An image state above a dielectric film in a pressing field

A film of thickness d = 2 and permittivity 11/9 lies on a substrate of permittivity 11/3, so v = 0.025/z + 0.12375Σ (−0.05)ⁿ⁻¹/(z + 2n) over n ≥ 1. In atomic units H = −½ d²/dz² + V on the continuum z > 0, with a hard wall at 0 and V = −v + 0.0002z. Enclose E, the lowest level.

Bounds are rounded outwards (lower ones down, upper ones up), and coefficients so as to raise the parabola. Gaps and percentages come from the printed numbers.

Near 0, v ≈ 0.025/z + 0.06038, and far out v ≈ (1/7)/z − (11/49)/z². Since V ≥ −(1/7)/z, the Coulomb level with no nodes, n = 1, gives E ≥ −(1/7)²/(2·1²) = −1/98. V is concave in z², so it lies below the parabola −0.01193 + 0.00002831z² that touches at z = 14. Its frequency is ω = √0.00005662, so E ≤ −0.01193 + 1.5ω ≤ −0.00064.

The positive function ψ = z (z + 9.7)^(1.067) exp(−0.167z) has
  Hψ/ψ = V − 0.0139445 + 0.057/z + 0.288189/(z + 9.7) − 0.0357445/(z + 9.7)².
Interval arithmetic shows that this exceeds −0.00422 everywhere, so by Barta's theorem E does too.
Some values, each from the unrounded v:
z | z·v | V | parabola | Hψ/ψ
0.4 | 0.0451 | −0.113 | −0.0119 | 0.0441
1 | 0.0651 | −0.0649 | −0.0119 | 0.00482
3 | 0.0967 | −0.0316 | −0.0117 | −0.00411
6 | 0.114 | −0.0178 | −0.0109 | −0.00407
9 | 0.122 | −0.0118 | −0.00964 | −0.00407
10 | 0.124 | −0.0104 | −0.00910 | −0.00410
20 | 0.133 | −0.00263 | −6.06e-4 | −0.00406
30 | 0.136 | 0.00147 | 0.0135 | −0.00333
60 | 0.139 | 0.00968 | 0.0900 | 8.12e-4

Temple's E ≥ ⟨H⟩ − variance/(ρ − ⟨H⟩) needs a floor ρ under all but one level. Counting nodes in a staircase below V gives ρ = 0.00493. The trial φ = z (1 + 0.155z)exp(−0.18z) has Hφ = z (0.035725 − 0.002511z)exp(−0.18z) + (V + 0.025/z)φ, so ⟨H⟩ ≈ 0.00726 − 0.01359 + 0.00234 = −0.00399, the first term being kinetic, with variance 7.15e-7. Subtracting 7.15e-7/0.00892 gives E ≥ −0.00408.

Lehmann's and Ritz's bounds from z (1 + (α − 0.025)z)exp(−αz), with a geometric sequence of α chosen afresh in each row. The moments (uncertified) are Ritz's, and the variance is that of the mixture with the highest Temple bound. Gaps are relative to the last ⟨v⟩.
functions | first α | ratio | ⟨z⟩ | ⟨v⟩ | variance | lower | upper | gap/⟨v⟩ | seconds, given the α
1 | 0.18 | – | 11.7 | 0.0136 | 7.1e-7 | −0.004074 | −0.003993 | 0.0061 | 0.02
2 | 0.17 | 3 | 12.3 | 0.0131 | 2.0e-8 | −0.0040181 | −0.0040158 | 1.7e-4 | 0.01
3 | 0.17 | 3 | 12.3 | 0.0131 | 1.8e-8 | −0.0040179 | −0.0040158 | 1.6e-4 | 0.02
5 | 0.2 | 1.2 | 12.2 | 0.0132 | 2.1e-9 | −0.00401730 | −0.00401713 | 1.3e-5 | 0.02
8 | 0.2 | 1.2 | 12.2 | 0.0132 | 1.7e-10 | −0.0040171373 | −0.0040171321 | 3.9e-7 | 0.03

So −0.0040171373 ≤ E ≤ −0.0040171321. Half of the variance comes from z < 5.8 with one function, and from z < 33 with 8. Relative to ⟨v⟩, the earlier lower bounds fall short of the best upper one by 47% (Coulomb) and 1.5% (Barta).

Varying d:
d | parabola | lower | upper
0.7 | −0.00128 | −0.005997 | −0.005995
1.4 | −0.00092 | −0.004769 | −0.004768
2 | −0.00064 | −0.004018 | −0.004017
2.8 | −0.00032 | −0.003252 | −0.003251
5.6 | 0.00053 | −0.001575 | −0.001574